A gap from dropping squares of the density: two C–H σ bonds and one unpaired electron of the radical cation of trimethylamine

C₃H₉N⁺, the radical cation of trimethylamine (SMILES CN(C)C, with its heavy atoms numbered from the left). Bond lengths in Å: C1–H6, C4–H13 1.10. We keep 5 electrons in 5 localized ROHF/6-31G* orbitals of the doublet, and freeze the other 28. Filled in the mean field: 1 = σ(C4–H13), 2 = σ(C1–H6). Half filled: 3 = p(N). Empty: 4 = σ*(C1–H6), 5 = σ*(C4–H13).
H = Σ h_pq E_pq + ½ Σ (pq|rs) (E_pq E_rs − δ_qr E_ps), where E_pq = a†_p↑ a_q↑ + a†_p↓ a_q↓. It is defined by these rounded integrals, in millihartree, with h_pq = h_qp and (pq|rs) = (qp|rs) = (rs|pq). Any others are small, and are set to zero.
h11 = −2228, h22 = −2228, h33 = −1848, h44 = −1318, h55 = −1322, h12 = −13, h13 = −24, h14 = −1, h15 = −76, h23 = −25, h24 = −53, h25 = −1, h34 = −8, h35 = −9, h45 = 6
(11|11) = 680, (11|22) = 185, (11|33) = 293, (11|44) = 179, (11|55) = 628, (22|22) = 679, (22|33) = 293, (22|44) = 628, (22|55) = 181, (33|33) = 597, (33|44) = 283, (33|55) = 283, (44|44) = 633, (44|55) = 175, (55|55) = 634
(13|13) = 20, (15|15) = 152, (23|23) = 20, (24|24) = 152, (34|34) = 11, (35|35) = 11
(11|12) = −4, (11|13) = −60, (11|14) = 5, (11|15) = 9, (11|23) = 18, (11|24) = 4, (11|25) = 2, (11|34) = −12, (11|35) = 23, (11|45) = −1, (22|12) = −3, (22|13) = 17, (22|15) = 16, (22|23) = −60, (22|24) = 9, (22|25) = 2, (22|34) = 23, (22|35) = −12, (22|45) = −1, (33|12) = 8, (33|13) = 52, (33|14) = −5, (33|15) = 30, (33|23) = 52, (33|24) = 30, (33|25) = −5, (33|34) = −37, (33|35) = −37, (33|45) = 4, (44|12) = −3, (44|13) = 16, (44|15) = 15, (44|23) = −56, (44|24) = −13, (44|25) = 1, (44|34) = 27, (44|35) = −11, (44|45) = −1, (55|12) = −3, (55|13) = −56, (55|14) = 4, (55|15) = −13, (55|23) = 17, (55|24) = 5, (55|25) = 2, (55|34) = −11, (55|35) = 27, (55|45) = −1
(12|13) = 2, (12|15) = 2, (12|23) = 2, (12|24) = 1, (12|34) = −1, (12|35) = −1, (13|14) = −2, (13|15) = 14, (13|23) = 6, (13|24) = 4, (13|25) = −1, (13|34) = −4, (13|35) = −11, (13|45) = 1, (14|15) = −1, (14|23) = −1, (14|24) = −2, (14|34) = 1, (14|35) = 1, (15|23) = 3, (15|24) = 3, (15|25) = −2, (15|34) = −2, (15|35) = −27, (15|45) = 3, (23|24) = 14, (23|25) = −1, (23|34) = −11, (23|35) = −4, (23|45) = 1, (24|25) = −1, (24|34) = −27, (24|35) = −3, (24|45) = 1, (25|34) = 1, (25|35) = 1, (34|35) = 3, (34|45) = −1, (35|45) = −1

The aim is a proved window on the lowest doublet level, with a gap that comes from an operator below H whose levels can be written down. The exact low levels and their states were computed first, by diagonalization. No proof relies on them, but they were used to pose the problem, and help to choose where to start, which bounds to try or keep and when to stop. A ket such as |u2d0u⟩ is the normalized, spin-adapted configuration with those occupations n1, n2, …, where u and d are single electrons that raise and lower the running spin by ½ (Condon–Shortley phases, creators in orbital order). Numbers are shown rounded, so 0.00 need not be exactly zero, and bounds are rounded outwards. Any number whose inputs aren't all shown comes from unrounded values, and a list of the lowest or largest may stop within a tie.

Setting up
E₁ ≤ E₂ ≤ … are the levels of H on the 75 doublet configurations of 5 electrons.
Measure energies from ⟨22u00|H|22u00⟩ = 2h11 + 2h22 + h33 + (11|11) + (22|22) + 4(11|22) + 2(11|33) + 2(22|33) − (13|13) − (23|23) = −2·2228 − 2·2228 − 1848 + 680 + 679 + 4·185 + 2·293 + 2·293 − 20 − 20 = −7529. The mean field of |22u00⟩, F_pq = h_pq + Σ_r n_r [(pq|rr) − ½(pr|rq)], has F11 = −895, F22 = −896, F33 = −417.5, F44 = 421.5, F55 = 421.5, F12 = −15, F13 = −26, F23 = −25, F34 = −16.5 and F35 = −18.5, with the rest at most 6.5 in size.
The lowest diagonal energies:
  |22u00⟩ at 0
  ⟨u2200|H|u2200⟩ = F33 − F11 + ½(33|33) − (11|33) + ½(13|13) = −417.5 + 895 + ½·597 − 293 + ½·20 = 493 (σ(C4–H13) → p(N))
  ⟨2u200|H|2u200⟩ = F33 − F22 + ½(33|33) − (22|33) + ½(23|23) = −417.5 + 896 + ½·597 − 293 + ½·20 = 494 (σ(C1–H6) → p(N))
  |u2d0u⟩ at 794.5

A trial state for E₁
Let ψ be the normalized lowest state in a trial space of selected configurations, with the mean μ (an upper bound), the residual r = (H − μ)ψ and the variance σ² = |r|². Select |22u00⟩. Then μ = 0.0 and σ² = 48600. Adding a configuration f, with residual r and Δ = H_ff − μ, should lower μ by the second-order gain √(Δ²/4 + r²) − Δ/2 ≈ r²/Δ. Each addition cancels its share of σ², but brings new residuals.
Candidates to add:
  |2u020⟩: r = 27, Δ = 1712, gain 0.43, share 1.5%
  |20u20⟩ (σ(C1–H6)² → σ*(C1–H6)²): r = 152, Δ = 1739, gain 13, share 47.5%
  |u2002⟩: r = 27, Δ = 1712, gain 0.43, share 1.5%
  |02u02⟩ (σ(C4–H13)² → σ*(C4–H13)²): r = 152, Δ = 1739, gain 13, share 47.5%
Add |20u20⟩ and |02u02⟩, the best two of these for μ. Then μ = −26.18 and σ² = 4210. If the first level is E and the second is at least β > μ, then ⟨(H − E)(H − β)⟩ ≥ 0 gives Temple's bound E ≥ μ − σ²/(β − μ), whose last term is the loss.

Dropping every square
For any occupations ν, put ρ_pp = n_p − ν_p and, for p < q, ρ_pq = E_pq + E_qp. With a and b running over these pairs, H = c + Σ u_a ρ_a + W, where W = ½ Σ (a|b) ρ_a ρ_b and u_pq = h_pq + Σ_r [ν_r (pq|rr) − ½(pr|rq)]. Any part of W with a positive definite matrix is a sum of squares and can be dropped, as in Onsager's argument.
Take ν from |22u00⟩, so that u_pq = F_pq + ½ Σ_r (ν_r − 1)(pr|rq):
  u11 = −895 + ½(680 − 152) = −631
  u22 = −896 + ½(679 − 152) = −632.5
  u33 = −417.5 + ½(20 + 20 − 11 − 11) = −408.5
  u44 = 421.5 + ½(152 − 633) = 181
  u55 = 421.5 + ½(152 − 634) = 180.5
  u12 = −16.5, u13 = −42, u14 = 1.5, u15 = 11.5, u23 = −41, u24 = 10.5, u25 = 0.5, u34 = −23.5, u35 = −25, u45 = 6.5
There W has the mean ½ Σ (pq|pq)⟨ρ_pq²⟩ = ½·20 + 152 + ½·20 + 152 + ½·11 + ½·11 = 335, so c = −335. The rounded matrix (a|b) is positive definite, by an exact check, once 1 is added to each (pq|pq) with p < q. As ρ_pq² ≤ 4, this shows that W ≥ −½·1·4·10 = −20. That leaves the one-electron operator 2580.5 + Σ u_pq E_pq. Rotating the orbitals to diagonalize u turns its diagonal into −615.4, −661.9, −397.1, 189.5 and 174.4. The lowest fillings in this sector:
  22100, one doublet: 2580.5 − 2·615.4 − 2·661.87 − 397.1 = −371.1
  12200, one doublet: −371.1 + 615.37 − 397.14 = −152.9
  21200, one doublet: −371.1 + 661.87 − 397.14 = −106.4
So E₁ ≥ −372 and E₂ ≥ −153. With β = −153, which isn't above μ, there's no bound yet.

Keeping the Coulomb terms
For a diagonal bound, keep back C = ½κ Σ (pp|qq) ρ_pp ρ_qq − ½η Σ ρ_pp² from W, and borrow ½ε ρ_pq² for each p < q, with ε large enough that the rest is positive definite given Σ ρ_pp = 0. Since ρ_pq is at most m = 2 − |n_p + n_q − 2| in size, H is at least the diagonal B = c + Σ u_pp ρ_pp + C − Σ |u_pq| m − ½ε Σ m². Scan 21 pairs of κ and η. With β for level 2 of B, these rows have the best pair and some others:
  κ = 0 and η = 0: ε = 1, β = −313
  κ = 0.5 and η = 0: ε = 31.5, β = −445
  κ = 0.8 and η = 0: ε = 135, β = −1721
  κ = 1 and η = 5: ε = 2835, β = −55720
  κ = 1 and η = 10: ε = 1404, β = −27110
  κ = 1 and η = 20: ε = 689.5, β = −12840
  κ = 1 and η = 40: ε = 333.5, β = −5760
With κ = 0 and η = 0, an exact check allows ε = 1, and B is lowest in this sector for these occupations:
  22100, one doublet: −335 + 0 + 0 − 179.5 − 10 = −524.5
  12200, one doublet: −335 + 222.5 + 0 − 190.5 − 10 = −313
  21200, one doublet: −335 + 224 + 0 − 191.5 − 10 = −312.5
So E₁ ≥ −525 and E₂ ≥ −313. With β = −313, which isn't above μ, there's no bound yet.

Giving the squares back to the lowest configurations
On |22u00⟩, |u2200⟩, |2u200⟩, |2200u⟩ and |220u0⟩, B is −524.5, −313, −312.5, 10.5 and 12.5, whereas H_ff is 0, 493, 494, 860 and 860. On the rest, B ≥ 197. Of four such sets of lowest configurations that were tried, this one best combines a wide gap with a small matrix.
Let i and j run over a model space, and on the span of the other configurations let H be at least a diagonal matrix with entries b_f > e. Completing the square in their amplitudes folds them into the effective Hamiltonian M_ij = H_ij − Σ_f H_if H_fj/(b_f − e) (Löwdin's partitioning). As H − e has no more negative eigenvalues than M − e, and M falls as e rises, level k is at least the lesser of e and M's k-th eigenvalue.
Fold into |22u00⟩, |u2200⟩, |2u200⟩, |2200u⟩ and |220u0⟩, with b_f = B_f and e = 150. This e is a round value near the best one, which was found numerically. The largest terms:
  |2uud0⟩: couplings 7.3, 6.1, −54, 3.7, 33; H_ff = 918.5, b_f − e = 52.5
  |2udu0⟩: couplings −11, 2.1, 51, 3.5, −132; H_ff = 795.5, b_f − e = 52.5
  |2ud0u⟩: couplings −4.2, −1.4, 17, −49, 0.71; H_ff = 1166.5, b_f − e = 70.5
  |u2du0⟩: couplings −4.2, 15, −1.4, 0.71, −52; H_ff = 1167.5, b_f − e = 70
  |u2u0d⟩: couplings 6.1, −56, 4.9, 33, 2.4; H_ff = 917.5, b_f − e = 48
  |u2d0u⟩: couplings −12, 52, 1.4, −134, 2.8; H_ff = 794.5, b_f − e = 48
Then:
  M11 = 0 − 152²/906.5 − 152²/910.5 − 12²/48 − … = −63
  M22 = 493 − 56²/48 − 52²/48 − 152²/1117 − … = 320
  M33 = 494 − 54²/52.5 − 51²/52.5 − 152²/1116.5 − … = 342
  M44 = 860 − 134²/48 − 49²/70.5 − 33²/48 − … = 405
  M24 = 11 + 52·134/48 + 56·33/48 − 27·20/310.5 + … = 191
M's lower triangle:
  |22u00⟩: −63
  |u2200⟩: 19, 320
  |2u200⟩: 16, 18.5, 341.7
  |2200u⟩: −39, 191.3, 16, 405.3
  |220u0⟩: −33, 15.4, 169, 17.6, 443.8
Its eigenvalues are −74, 172, 221, 531 and 598. So E₂ ≥ 150. With β = 150, E₁ ≥ −26.18 − 4210/176.2 = −50.1.
Keeping squares within bonds was also tried, and gives β = −206 (computed), so it isn't used.

Improving the trial state for E₁
Candidates to add:
  |2udu0⟩: r = −0.993·11.3 − 0.085·28 = −13.6, Δ = 822, gain 0.225, share 4%
  |2u020⟩ (σ(C1–H6) p(N) → σ*(C1–H6)²): r = 0.993·27 + 0.085·76 = 33.3, Δ = 1738, gain 0.64, share 26%
  |202u0⟩: r = −0.993·14 − 0.085·40 = −17, Δ = 1407, gain 0.21, share 7%
  |u2d0u⟩: r = −0.993·12 − 0.085·27 = −14.2, Δ = 821, gain 0.25, share 5%
  |u2002⟩ (σ(C4–H13) p(N) → σ*(C4–H13)²): r = 0.993·27 + 0.085·77 = 33.4, Δ = 1738, gain 0.64, share 26%
  |0220u⟩: r = −0.993·14 − 0.085·42 = −17.5, Δ = 1406, gain 0.22, share 7%
  |00u22⟩ (σ(C4–H13)² σ(C1–H6)² → σ*(C1–H6)² σ*(C4–H13)²): r = −0.085·152 − 0.085·152 = −26, Δ = 3504, gain 0.19, share 16%
Add all but |2udu0⟩ and |u2d0u⟩, the best five of these for the window. Then μ = −28.10 and σ² = 711. So E₁ ≥ −28.098 − 710.6/178.1 = −32.09. Choosing by gain gives μ = −28.112, σ² = 1373, E₁ ≥ −35.83. From here, aim for a window of at most 2 on E₁.
The largest |r| are 14 on |u2d0u⟩, 13 on |2udu0⟩ and 5.9 on |u0022⟩. Totals above each cut:
  above 10: two configurations, gain 0.42, share 49%
  above 5: five configurations, gain 0.46, share 63%
  above 3: 17 configurations, gain 0.61, share 90%
  above 2: 25 configurations, gain 0.64, share 96%
This step's goal is to bring the window on E₁ below 1.8. Of the cuts on |r| that were tried (10, 5 and 3), take the highest that meets the goal. Add all above 5, and then any whose new residuals are above it, which takes the trial space from eight to 15 configurations. Then μ = −28.65 and σ² = 225. So E₁ ≥ −28.648 − 225/179 = −29.91.

Result
So E₁ lies in [−29.91, −28.64], a window of 1.27. Diagonalization gives E₁ = −28.780 and E₂ = 439 (computed).
Temple's loss with each β, for the states with σ² = 4210 and 225:
  no squares kept, β = −153: no bound
  Coulomb terms, β = −313: no bound
  folding, β = 150: 24 and 1.3
  the exact E₂, β = 439: 9.1 and 0.48

A second case: one C–N σ bond and one unpaired electron of the radical cation of trimethylamine with its C1–N–C4–H11 dihedral at 30°

C₃H₉N⁺, the radical cation of trimethylamine (SMILES CN(C)C, with its heavy atoms numbered from the left), turned about its N–C4 bond so that the dihedral C1–N–C4–H11 is 30° (from 0°). Bond lengths in Å: N–C4 1.41. We keep 3 electrons in 3 localized ROHF/cc-pVDZ orbitals of the doublet, and freeze the other 30. Filled in the mean field: 1 = σ(N–C4). Half filled: 2 = p(N). Empty: 3 = σ*(N–C4).
Now H has these integrals:
h11 = −2482, h22 = −1768, h33 = −1282, h13 = −194
(11|11) = 796, (11|22) = 550, (11|33) = 682, (22|22) = 598, (22|33) = 487, (33|33) = 664
(12|12) = 46, (13|13) = 162, (23|23) = 24
(11|13) = 77, (22|13) = 132, (33|12) = 1, (33|13) = 12
(12|23) = 30, (13|23) = 1

The aim is a proved window on the lowest doublet level, with a gap that comes from an operator below H whose levels can be written down. Again the exact levels and states were used to pose the problem, and help to choose where to start, which bounds to try or keep and when to stop.

Setting up
E₁ ≤ E₂ ≤ … are the levels of H on the 8 doublet configurations of 3 electrons.
Measure energies from ⟨2u0|H|2u0⟩ = 2h11 + h22 + (11|11) + 2(11|22) − (12|12) = −2·2482 − 1768 + 796 + 2·550 − 46 = −4882. The mean field of |2u0⟩ has F11 = −1159, F22 = −415 and F33 = 395.
The lowest diagonal energies:
  |2u0⟩ at 0
  ⟨u20|H|u20⟩ = F22 − F11 + ½(22|22) − (11|22) + ½(12|12) = −415 + 1159 + ½·598 − 550 + ½·46 = 516 (σ → p(N))
  ⟨20u|H|20u⟩ = F33 − F22 + ½(22|22) − (22|33) + ½(23|23) = 395 + 415 + ½·598 − 487 + ½·24 = 634 (p(N) → σ*)
  |udu⟩ at 1022, |uud⟩ at 1116

A trial state for E₁
Select |2u0⟩. Then μ = 0.0 and σ² = 27600.
Candidates to add:
  |udu⟩: r = 31.8, Δ = 1022, gain 0.99, share 4%
  |0u2⟩ (σ² → σ*²): r = 162, Δ = 2164, gain 12, share 95%
Add |0u2⟩, the best one of these for μ. Then μ = −12.06 and σ² = 1600. Instead, |udu⟩ gives μ = −1.0, σ² = 26600.

Dropping every square
Take ν from |2u0⟩, so that u_pq = F_pq + ½ Σ_r (ν_r − 1)(pr|rq):
  u11 = −1159 + ½(796 − 162) = −842
  u22 = −415 + ½(46 − 24) = −404
  u33 = 395 + ½(162 − 664) = 144
  u13 = 0 + ½(77 − 12) = 32.5
  u12 = −0.5
There W has the mean ½ Σ (pq|pq)⟨ρ_pq²⟩ = ½·46 + 162 + ½·24 = 197, so c = −197. The matrix (a|b) is positive definite, by an exact check, so W ≥ 0. That leaves the one-electron operator 1891 + Σ u_pq E_pq. Rotating the orbitals to diagonalize u turns its diagonal into −843.1, −404.0 and 145.1. The lowest fillings in this sector:
  210, one doublet: 1891 − 2·843.07 − 404.0 = −199.1
  120, one doublet: −199.14 + 843.07 − 404.0 = 239.9
  201, one doublet: −199.14 + 404.0 + 145.07 = 349.9
So E₁ ≥ −200 and E₂ ≥ 239. With β = 239, E₁ ≥ −12.06 − 1600/251 = −18.5.

Keeping squares within bonds
To keep more, split the orbitals into pieces, and keep back from W some squares within single pieces. Borrow ½ε ρ_pq² for each pair across pieces, with ε the least whole number that makes the rest positive definite given Σ ρ_pp = 0. For such a pair u ρ_pq − ½ε ρ_pq² ≥ −(|u| + ε) m, where m can be n_p + n_q, 2 or 4 − n_p − n_q, and we take these for ν_p + ν_q below, at and above 2. What remains is a sum of independent pieces, whose levels add.
The pieces are (1,3) and orbital 2. With nothing kept, ε = 0 and level 2 is β = 239, with one electron in (1,3) and two electrons in orbital 2. Each round scans a grid of multiples for each square, and a grid of changes to all of them at once. Each row is the best of one scan.
Changing these multiples of squares, with any others as they were (a negative one is borrowed):
  65(ρ13 − 0.2(ρ33 − ρ11))²: ε = 0, β = 308
  75(ρ11 + ρ33)²: ε = 0, β = 314
  40(ρ13 − 0.2(ρ33 − ρ11))² and 50(ρ11 + ρ33)²: ε = 0, β = 332
Keep 40(ρ13 − 0.2(ρ33 − ρ11))² and 50(ρ11 + ρ33)². Level 2 then has one electron in (1,3) and two electrons in orbital 2.
Changing these multiples of squares:
  50(ρ13 − 0.2(ρ33 − ρ11))²: ε = 0, β = 342
  75(ρ11 + ρ33)²: ε = 0, β = 357
  50(ρ13 − 0.2(ρ33 − ρ11))² and 60(ρ11 + ρ33)²: ε = 0, β = 352
Keep 75(ρ11 + ρ33)². Level 2 then has one electron in (1,3) and two electrons in orbital 2. Another round finds nothing worth keeping.
Keeping 40(ρ13 − 0.2(ρ33 − ρ11))² + 75(ρ11 + ρ33)², an exact check allows ε = 0. The pairs across pieces take c to −197.5 and the u_pp to −841.5, −403.5 and 144. Each piece's levels, for 0, 1, 2, … electrons:
  (1,3): 1989; 958, 1956; singlets 76, 1152, 2080 and triplet 992; 261, 1259; 594
  orbital 2: 403.5; 0; −403.5
The lowest sums that can be a doublet:
  nothing excited: −197.5 + 76.3 + 0 = −121.2
  one electron in (1,3) and two electrons in orbital 2: −197.5 + 958.1 − 403.5 = 357.1
  three electrons in (1,3) and no electrons in orbital 2: −197.5 + 260.6 + 403.5 = 466.6
So E₁ ≥ −122 and E₂ ≥ 357. With β = 357, E₁ ≥ −12.06 − 1600/369 = −16.4.

Keeping the Coulomb terms
Scan 21 pairs of κ and η. With β for level 2 of B, these rows have the best pair and some others:
  κ = 0 and η = 0: ε = 0, β = 208
  κ = 0.5 and η = 20: ε = 0, β = 261.5
  κ = 0.8 and η = 5: ε = 112.5, β = −17
  κ = 0.8 and η = 10: ε = 60.5, β = 134
  κ = 0.8 and η = 20: ε = 3, β = 296.6
  κ = 0.8 and η = 40: ε = 0, β = 286
  κ = 0.8 and η = 80: ε = 0, β = 246
  κ = 1 and η = 20: ε = 199, β = −443
With κ = 0.8 and η = 20, an exact check allows ε = 3, and B is lowest in this sector for these occupations:
  210, one doublet: −197 + 0 + 0 − 65.5 − 9 = −271.5
  120, one doublet: −197 + 438 + 97.6 − 33 − 9 = 296.6
  201, one doublet: −197 + 548 + 95.2 − 33.5 − 9 = 403.7
So E₁ ≥ −272 and E₂ ≥ 296. With β = 296, E₁ ≥ −12.06 − 1600/308 = −17.3.

Giving the squares back to the lowest configurations
On |2u0⟩, |u20⟩ and |20u⟩, B is −271.5, 297 and 404, whereas H_ff is 0, 516 and 634. On the rest, B ≥ 723. Of four such sets of lowest configurations that were tried, this one best combines a wide gap with a small matrix.
Fold into |2u0⟩, |u20⟩ and |20u⟩, with b_f = B_f and e = 500. This e is a round value near the best one, which was found numerically. The largest terms:
  |uud⟩: couplings −18, 0, −1.2; H_ff = 1116, b_f − e = 223
  |udu⟩: couplings 32, 0, 0.71; H_ff = 1022, b_f − e = 223
  |u02⟩: couplings −1, 24, 105; H_ff = 1702, b_f − e = 925
  |02u⟩: couplings 0, 40, 46; H_ff = 1612, b_f − e = 821
  |0u2⟩: couplings 162, −1, 0; H_ff = 2164, b_f − e = 1274
Then:
  M11 = 0 − 162²/1274 − 32²/223 − 18²/223 − … = −27
  M22 = 516 − 40²/821 − 24²/925 − 1²/1274 = 513
  M33 = 634 − 105²/925 − 46²/821 − 1.2²/223 − … = 619
  M23 = −30 − 24·105/925 − 40·46/821 = −35
  M12 = 0 + 162/1274 + 24/925 = 0.2
M's lower triangle:
  |2u0⟩: −27
  |u20⟩: 0.2, 513.4
  |20u⟩: −0.1, −35, 619
Its eigenvalues are −27, 503 and 630. So E₂ ≥ 500. With β = 500, E₁ ≥ −12.06 − 1600/512 = −15.19.

Improving the trial state for E₁
Candidates to add:
  |uud⟩ (σ → σ*): r = −0.997·18.4 − 0.074·98 = −25.6, Δ = 1128, gain 0.58, share 41%
  |udu⟩: r = 0.997·31.8 − 0.074·14 = 30.7, Δ = 1034, gain 0.91, share 59%
Add both. Then μ = −13.73169 and σ² = 1.16. So E₁ ≥ −13.731686 − 1.157/514 = −13.73394.

Result
So E₁ lies in [−13.73394, −13.73168], a window of 0.00226. Diagonalization gives E₁ = −13.732371 and E₂ = 504 (computed).
Temple's loss with each β, for the states with σ² = 1600 and 1.16:
  no squares kept, β = 239: 6.4 and 0.0046
  squares within bonds, β = 357: 4.3 and 0.0031
  Coulomb terms, β = 296: 5.2 and 0.0037
  folding, β = 500: 3.1 and 0.0023
  the exact E₂, β = 504: 3.1 and 0.0022